Freezing one spin at a time: a lower bound for a C₁₅H₁₃ anion with two hexagons in the Hubbard model

The neutral parent is C₁₅H₁₃, with the SMILES [CH](C=Cc1ccccc1)c1ccccc1. Its 15 carbons, numbered in that order, have one π orbital each, and the 16 bonds are 1–2–…–9, 10–11–12–13–14–15, 1–10, 4–9 and 10–15. The Hamiltonian is H = −t Σ hᵢⱼ + U Σ nᵢ↑nᵢ↓, where hᵢⱼ = Σσ (c†ᵢσ cⱼσ + h.c.) hops along a bond. Here t = 1 and U = 2, so energies are in units of t.

We bound E₀, the lowest energy of this finite lattice model with 16 π electrons, from below using only 15×15 matrices.

Bounds are rounded outwards (lower ones down, upper ones up), unless marked “about”. Gaps and percentages come from the printed numbers.

The Hückel levels are ±2.194, ±2.101, ±1.590, ±1.259, ±1 (twice), ±0.811 and 0, so 16 free electrons close a shell below a gap of 0.811. Minimizing the one-body part and the interaction separately gives about −17.91. From above, the best determinant found gives −11.333 and a matrix-product state of bond dimension 200 gives E₀ ≤ −12.284, a correlation energy of 0.951.

Every multiplet has a state with eight electrons of each spin. Write H = H↑ + H↓, where H↑ has the up spins' one-body terms and half of the interaction. The down electrons don't move in H↑ (a Falicov–Kimball model), so its minimum is found by freezing them on eight atoms, raising those by 1, and filling the lowest eight levels. H↓ has the same minimum. There are 6,435 patterns, in 1,210 symmetry classes, and all were bounded in interval arithmetic in 0.2 s. These are the lowest eight and the highest two. A bond is cut if just one of its ends holds a frozen electron.

frozen on | equivalent patterns | bonds cut | moving electrons there | energy ≥
{2, 4, 6, 7, 8, 10, 12, 14} | 2 | 14 | 2.93 | −6.5014
{2, 4, 5, 6, 8, 10, 12, 14} | 4 | 14 | 2.94 | −6.4959
{2, 4, 5, 7, 9, 10, 12, 14} | 2 | 14 | 2.96 | −6.4522
{1, 2, 4, 6, 8, 10, 12, 14} | 2 | 14 | 2.95 | −6.4445
{2, 4, 5, 7, 8, 10, 12, 14} | 4 | 14 | 3.02 | −6.4336
{2, 5, 6, 7, 9, 10, 12, 14} | 4 | 13 | 3.00 | −6.4221
{2, 4, 6, 8, 10, 11, 12, 13} | 4 | 12 | 3.04 | −6.4132
{2, 4, 5, 6, 9, 10, 12, 14} | 4 | 12 | 3.06 | −6.4066
{1, 2, 3, 4, 5, 6, 7, 9} | 4 | 3 | 3.80 | −5.8230
{1, 2, 3, 5, 6, 7, 8, 9} | 2 | 4 | 3.82 | −5.8082

With {2, 4, 6, 7, 8, 10, 12, 14} frozen, the filled levels are −1.735, −1.615, −1.103, −0.708, −0.618 (twice), −0.249 and 0.144, and the next is 1.499. Before rounding, the filled levels add up to the table's first energy, so E₀ ≥ 2×(−6.5014) = −13.0028. That closes 87% of the distance from −17.91 to the upper bound and leaves 76% of the correlation energy.

Nothing yet makes the frozen and the moving electrons share one density, as the two spins do at Sᶻ = 0 in any multiplet. Adding Σ wᵢ(nᵢ↑ − nᵢ↓) to H↑ and subtracting it from H↓ leaves H unchanged, and keeps the halves mirror images. A moving electron now pays wᵢ and a frozen one −wᵢ. The table gives mean densities per spin and atom for the pattern above, each rounded on its own, and tuned values of w, with w₁ = 0.

equivalent atoms | frozen | moving | trial state | w
1, 3 | 0 | 0.76 | 0.60 | 0
2 | 1 | 0.31 | 0.53 | −0.09
4, 10 | 1 | 0.35 | 0.52 | −0.09
5, 9, 11, 15 | 0 | 0.71 | 0.53 | −0.06
6, 8, 12, 14 | 1 | 0.35 | 0.51 | −0.08
7, 13 | 1/2 | 0.62 | 0.53 | −0.06

lowest patterns now | bonds cut | filled levels' sum ≥ | Σw over the pattern | energy ≥
{1, 3, 5, 7, 9, 10, 12, 14} | 15 | −6.7586 | −0.43 | −6.3286
{3, 5, 6, 7, 9, 10, 12, 14} | 13 | −6.8366 | −0.51 | −6.3266
{3, 4, 5, 7, 9, 10, 12, 14} | 12 | −6.8453 | −0.52 | −6.3253
{3, 5, 7, 9, 10, 12, 13, 14} | 13 | −6.8140 | −0.49 | −6.3240
{2, 3, 5, 7, 9, 10, 12, 14} | 15 | −6.8430 | −0.52 | −6.3230
{3, 5, 7, 9, 10, 11, 12, 14} | 13 | −6.8097 | −0.49 | −6.3197

So E₀ ≥ 2×(−6.3286) = −12.6572, and the gap shrinks by 48%, to 39% of the correlation energy. For other U and electron numbers N the same steps give:

U | N | a lowest pattern at w = 0 | bonds cut | E₀ ≥ | with tuned w | E₀ ≤ (determinant)
−4 | 16 | {1, 3, 5, 7, 9, 11, 13, 15} | 16 | −42.681 | −42.267 | −39.464
0.5 | 16 | {2, 4, 6, 7, 8, 10, 12, 14} | 14 | −17.970 | −17.862 | −17.762
4 | 16 | {2, 4, 6, 7, 8, 10, 12, 14} | 14 | −7.929 | −7.492 | −4.312
8 | 16 | {2, 4, 6, 7, 8, 10, 12, 14} | 14 | −0.629 | −0.309 | 3.031
16 | 16 | {3, 4, 5, 7, 9, 10, 12, 14} | 12 | 9.777 | 10.029 | 12.760
2 | 14 | {1, 3, 5, 7, 9, 11, 15} | 14 | −15.003 | −14.658 | −13.333
2 | 18 | {2, 4, 5, 6, 7, 8, 9, 10, 13} | 8 | −9.174 | −8.916 | −7.470